One electron on the bare nuclei of C₂N₂O₃ (SMILES N#CC(=O)[N+](=O)[O-])

The 7 nuclei of C₂N₂O₃ are fixed by this idealized Z-matrix, in bohr and degrees:
N1
C2 N1 2.2
C3 C2 2.75 N1 180
O4 C3 2.35 C2 118
N5 C3 2.8 C2 115 O4 180
O6 N5 2.35 C3 117 C2 180
O7 N5 2.35 C3 118 C2 0
One nonrelativistic electron in ℝ³ has H = −½Δ − Σ Zᵢ/rᵢ in atomic units. We enclose the deepest levels of this ion, C₂N₂O₃⁴⁹⁺.

Bounds are rounded outwards (lower ones down, upper ones up). Percentages come from the printed numbers.

Near a nucleus Z, the other 6 attract by Φ + U₁ + U₂ + …, where the multipole Uₗ has the angular mean square (Mₗrˡ)²/(2l+1), so M₁ is the field. Its 1s level should be near e = −Z²/2 − Φ. Distances are shown rounded, but all sums use them unrounded.
N1: Φ = 6/2.2 + 6/4.95 + 8/6.40 + 7/6.64 + 8/8.88 + 8/6.46 ≈ 8.383, so e ≈ −32.883. The fields, 1.2 from C2, 0.24 from C3, 0.20 from O4, 0.19 from O7 and 2 more, combine to M₁ = 2.06; M₂ = 0.677 and M₃ = 0.272.
C2: Φ = 7/2.2 + 6/2.75 + 8/4.38 + 7/4.68 + 8/6.81 + 8/5.08 ≈ 11.436, so e ≈ −29.436. The fields, 1.4 from N1, 0.79 from C3, 0.42 from O4, 0.32 from N5 and 2 more, combine to M₁ = 0.429; M₂ = 1.06 and M₃ = 0.187.
C3: Φ = 7/4.95 + 6/2.75 + 8/2.35 + 7/2.8 + 8/4.40 + 8/4.42 ≈ 13.129, so e ≈ −31.129. The fields, 1.4 from O4, 0.89 from N5, 0.79 from C2, 0.41 from O6 and 2 more, combine to M₁ = 0.344; M₂ = 0.787 and M₃ = 0.395.
O4: Φ = 7/6.40 + 6/4.38 + 6/2.35 + 7/4.61 + 8/5.29 + 8/6.63 ≈ 9.257, so e ≈ −41.257. The fields, 1.1 from C3, 0.33 from N5, 0.31 from C2, 0.29 from O6 and 2 more, combine to M₁ = 2.10; M₂ = 0.584 and M₃ = 0.206.
N5: Φ = 7/6.64 + 6/4.68 + 6/2.8 + 8/4.61 + 2×8/2.35 ≈ 13.022, so e ≈ −37.522. The fields, 1.4 from O6, 1.4 from O7, 0.77 from C3, 0.38 from O4 and 2 more, combine to M₁ = 0.149; M₂ = 0.889 and M₃ = 0.495.
O6: Φ = 7/8.88 + 6/6.81 + 6/4.40 + 8/5.29 + 7/2.35 + 8/4.17 ≈ 9.446, so e ≈ −41.446. The fields, 1.3 from N5, 0.46 from O7, 0.31 from C3, 0.29 from O4 and 2 more, combine to M₁ = 2.30; M₂ = 0.673 and M₃ = 0.243.
O7: Φ = 7/6.46 + 6/5.08 + 6/4.42 + 8/6.63 + 7/2.35 + 8/4.17 ≈ 9.726, so e ≈ −41.726. The fields, 1.3 from N5, 0.46 from O6, 0.31 from C3, 0.23 from C2 and 2 more, combine to M₁ = 2.24; M₂ = 0.655 and M₃ = 0.242.

Cutting space into disjoint balls and their exterior, with Neumann conditions, lowers every level. For a nucleus alone in a ball of radius d, the slopes of hydrogen's regular s and p solutions at Zd give floors, in units of Z²: O (d = 0.7) has its first two levels above −0.503×64 and −0.181×64; N (d = 0.8) has its first two levels above −0.503×49 and −0.181×49; C (d = 0.9) has its first two levels above −0.504×36 and −0.183×36. In N5's ball the others attract by at most Σ Z/(distance − 0.8) ≈ 7/5.84 + 6/3.88 + 6/2 + 8/3.81 + 2×8/1.55, which rounds up to 18.2. The exterior's potential is harmonic, so it is lowest on some ball's surface. For each ball, here are that attraction, the floors under its first two levels, and the floor under the potential on its surface.
ball | others | first | second | surface
N1 | 10.8 | −35.5 | −19.7 | −19.6
C2 | 16.1 | −34.3 | −22.7 | −22.8
C3 | 18.8 | −37.0 | −25.4 | −25.5
O4 | 11.4 | −43.6 | −23.0 | −22.9
N5 | 18.2 | −42.9 | −27.1 | −27.0
O6 | 11.8 | −44.0 | −23.4 | −23.3
O7 | 12.1 | −44.3 | −23.7 | −23.6
So at most 7 levels lie under ρ = −27.1, set by N5's second level, and the ground energy is at least −44.3, against −1250 for the united atom.

With that count, Temple's lower bound lies about σ²/(−27.1 − e) under the energy of a trial function with variance σ². A plain 1s has σ² ≈ M₁²/Z² + 9M₂²/2Z⁴ + 45M₃²/Z⁶. The factor 1 + Σ Uₗ(1/(lZ²) + r/((l+1)Z)), over l ≤ L, cancels those multipoles and gains about 9M₁²/4Z⁴ + 15M₂²/2Z⁶ + 525M₃²/8Z⁸.
N1: σ² ≈ 2.06²/49 + 0.677²/534 + 0.272²/2614 ≈ 0.087, and with every remainder bounded it is at most 0.088, costing 0.088/5.78 = 0.015. Polarizing gains 0.0040 + 2.9×10⁻⁵ + 8.4×10⁻⁷, and leaves σ² ≤ 0.0015, 0.00019, 0.00015 for L = 1, 2, 3.
C2: σ² ≈ 0.429²/36 + 1.06²/288 + 0.187²/1037 ≈ 0.0090, and with every remainder bounded it is at most 0.0094, costing 0.0094/2.34 = 0.0040. Polarizing gains 0.00032 + 0.00018 + 1.4×10⁻⁶, and leaves σ² ≤ 0.0042, 7.9×10⁻⁵, 4.9×10⁻⁵ for L = 1, 2, 3.
C3: σ² ≈ 0.344²/36 + 0.787²/288 + 0.395²/1037 ≈ 0.0056, and with every remainder bounded it is at most 0.0058, costing 0.0058/4.03 = 0.0014. Polarizing gains 0.00021 + 0.00010 + 6.1×10⁻⁶, and leaves σ² ≤ 0.0025, 0.00020, 2.1×10⁻⁵ for L = 1, 2, 3.
O4: σ² ≈ 2.10²/64 + 0.584²/910 + 0.206²/5825 ≈ 0.069, and with every remainder bounded it is at most 0.070, costing 0.070/14.2 = 0.0049. Polarizing gains 0.0024 + 9.8×10⁻⁶ + 1.7×10⁻⁷, and leaves σ² ≤ 0.00060, 5.9×10⁻⁵, 4.7×10⁻⁵ for L = 1, 2, 3.
N5: σ² ≈ 0.149²/49 + 0.889²/534 + 0.495²/2614 ≈ 0.0020, and with every remainder bounded it is at most 0.0021, costing 0.0021/10.4 = 0.00020. Polarizing gains 2.1×10⁻⁵ + 5.0×10⁻⁵ + 2.8×10⁻⁶, and leaves σ² ≤ 0.0017, 0.00011, 5.7×10⁻⁶ for L = 1, 2, 3.
O6: σ² ≈ 2.30²/64 + 0.673²/910 + 0.243²/5825 ≈ 0.083, and with every remainder bounded it is at most 0.083, costing 0.083/14.3 = 0.0058. Polarizing gains 0.0029 + 1.3×10⁻⁵ + 2.3×10⁻⁷, and leaves σ² ≤ 0.00081, 8.4×10⁻⁵, 6.8×10⁻⁵ for L = 1, 2, 3.
O7: σ² ≈ 2.24²/64 + 0.655²/910 + 0.242²/5825 ≈ 0.079, and with every remainder bounded it is at most 0.080, costing 0.080/14.6 = 0.0055. Polarizing gains 0.0028 + 1.2×10⁻⁵ + 2.3×10⁻⁷, and leaves σ² ≤ 0.00075, 7.7×10⁻⁵, 6.2×10⁻⁵ for L = 1, 2, 3.

Lehmann's method treats the 7 functions together: if (H−λ)(H−ρ) is negative on the span of m of them, m levels lie between λ and ρ. Terms between sites are bounded by Cauchy–Schwarz. This and Ritz's upper bounds take 0.7 s of interval arithmetic. The table has each level's enclosure without polarization, its widths before rounding as L grows, and the best enclosure.
level | near | L=0 | widths at L=1, 2, 3 | best | width/Φ
1 | O7 | [−41.7317, −41.7262] | 5×10⁻⁵, 5×10⁻⁶, 4×10⁻⁶ | [−41.729058, −41.729054] | 4×10⁻⁵%
2 | O6 | [−41.4516, −41.4457] | 6×10⁻⁵, 5×10⁻⁶, 4×10⁻⁶ | [−41.448665, −41.448660] | 5×10⁻⁵%
3 | O4 | [−41.2615, −41.2565] | 4×10⁻⁵, 4×10⁻⁶, 3×10⁻⁶ | [−41.258980, −41.258976] | 4×10⁻⁵%
4 | N5 | [−37.52210, −37.52189] | 0.0002, 1×10⁻⁵, 6×10⁻⁷ | [−37.5219711, −37.5219704] | 5×10⁻⁶%
5 | N1 | [−32.899, −32.883] | 0.0003, 3×10⁻⁵, 2×10⁻⁵ | [−32.88744, −32.88741] | 0.0004%
6 | C3 | [−31.1307, −31.1292] | 0.0006, 5×10⁻⁵, 6×10⁻⁶ | [−31.129548, −31.129541] | 5×10⁻⁵%
7 | C2 | [−29.4405, −29.4364] | 0.002, 4×10⁻⁵, 2×10⁻⁵ | [−29.43697, −29.43694] | 0.0003%

The O levels spread over at least 0.470, from O7 up to O4. The N levels spread over at least 4.63, from N5 up to N1. The C levels spread over at least 1.69, from C3 up to C2. To more digits N1's e is in [−32.8833844, −32.8833843], so level 5 lies between 0.00402 and 0.00406 below it. The balls' −44.3 was 6.2% too low.